Anisotropic chiral two-photon Rabi model: sixth level of a sector

A doublet (σz = ±1, σ₊ = σ₋† = |↑⟩⟨↓|) couples to untruncated oscillators a and b. In units of a's quantum,
H = a†a + 1.5b†b + 0.5σz + 0.2(a²σ₊ + a†²σ₋) + 0.1(b†²σ₊ + b²σ₋).
Enclose the sixth-lowest eigenvalue E among the states that H connects to |0,0,↓⟩ (no quanta in a, none in b).

Bounds are rounded outwards (lower ones down, upper ones up). Gaps and percentage errors come from the printed numbers.

a²σ₊ annihilates |0,0,↓⟩, and b†²σ₊ and a†²σ₋ alternately generate |0,0,↓⟩, |0,2,↑⟩, |2,2,↓⟩, |2,4,↑⟩, |4,4,↓⟩, …. In this chain d(n) = ⟨n|H|n⟩ and β(n) = ⟨n−1|H|n⟩², counting sites from 0.
|2j,2j,↓⟩: d(2j) = 2j + 1.5(2j) − 0.5 = 5j − 0.5, β(2j) = 0.04(2j)(2j−1).
|2j,2j+2,↑⟩: d(2j+1) = 2j + 1.5(2j+2) + 0.5 = 5j + 3.5, β(2j+1) = 0.01(2j+2)(2j+1).
Thus d = −0.5, 3.5, 4.5, 8.5, 9.5, 13.5, 14.5, 18.5, … and β = 0, 0.02, 0.08, 0.12, 0.48, 0.3, 1.2, 0.56, ….

For any weight q > 0, a link can lower the energy by at most qψ(n)² + (β/q)ψ(n−1)², by a completed square. So H ≥ diag R, with R(n) = d(n) − q(n) − β(n+1)/q(n+1) and q(0) = 0. For the tail, q(2j) = 0.25(2j) and q(2j+1) = 0.5(2j+2) give
R(2j) = 5j − 0.5 − 0.25(2j) − 0.02(2j+1) = 4.46j − 0.52,
R(2j+1) = 5j + 3.5 − 0.5(2j+2) − 0.16(2j+1) = 3.68j + 2.34.
Beyond site 8, R(n) ≥ R(9) = 17.06 ≥ x = 12.827, so there the pivots of H − x, eliminated inwards by p(n) = d(n) − x − β(n+1)/p(n+1), are at least q(n). From q(9) = 5, rounding down:
p(8): 6.673 − 0.9/5 → 6.493
p(7): 5.673 − 2.24/6.493 → 5.328
p(6): 1.673 − 0.56/5.328 → 1.567
p(5): 0.673 − 1.2/1.567 → −0.093
p(4): −3.327 + 0.3/0.093 → −0.102
p(3): −4.327 + 0.48/0.102 → 0.378
p(2): −8.327 − 0.12/0.378 → −8.645
p(1): −9.327 + 0.08/8.645 → −9.318
p(0): −13.327 + 0.02/9.318 → −13.325
With five negative pivots, Sylvester's law of inertia allows at most five levels below x, so E ≥ 12.827.

Cutting the chain after site 8 can only raise each level (Ritz). At x = 12.829, rounding up:
p(8): 6.671 → 6.671
p(7): 5.671 − 2.24/6.671 → 5.336
p(6): 1.671 − 0.56/5.336 → 1.567
p(5): 0.671 − 1.2/1.567 → −0.094
p(4): −3.329 + 0.3/0.094 → −0.137
p(3): −4.329 + 0.48/0.137 → −0.825
p(2): −8.329 + 0.12/0.825 → −8.183
p(1): −9.329 + 0.08/8.183 → −9.319
p(0): −13.329 + 0.02/9.319 → −13.326
Six are negative, so E < 12.829.

Likewise, with more digits and enough sites to converge, for levels 1 to 7:
level | uncoupled | lower | upper
1 | −0.5 | −0.5051 | −0.5050
2 | 3.5 | 3.4287 | 3.4288
3 | 4.5 | 4.5456 | 4.5457
4 | 8.5 | 8.1588 | 8.1589
5 | 9.5 | 9.7913 | 9.7914
6 | 13.5 | 12.8276 | 12.8277
7 | 14.5 | 15.0884 | 15.0885
Levels 2 and 3 stay at least 1.11 apart.

Levels 5 to 7 have the mean spacing D ≈ 2.65. Each row is a separate certificate, whose pivots keep more digits than the worked ones.
last site kept | lower (pivots) | upper (chain cut there) | gap/D | time
5 | 12.79 | 13.58 | 0.30 | 3 ms
6 | 12.816 | 12.861 | 0.017 | 3 ms
7 | 12.8218 | 12.8297 | 0.0030 | 3 ms
8 | 12.827611 | 12.827671 | 2.3e-5 | 3 ms
9 | 12.8276391 | 12.8276435 | 1.7e-6 | 3 ms
10 | 12.827642588 | 12.827642605 | 6.4e-9 | 3 ms

The uncertified eigenvector's largest weights are 65% on |4,6,↑⟩ and 32% on |6,6,↓⟩, with ⟨a†a⟩ ≈ 4.65, ⟨b†b⟩ ≈ 5.97 and ⟨σz⟩ ≈ 0.322. Second-order perturbation theory about site 5 gives 13.5 + 0.3/4 − 1.2/1 ≈ 12.375, which is too low by 17% of D.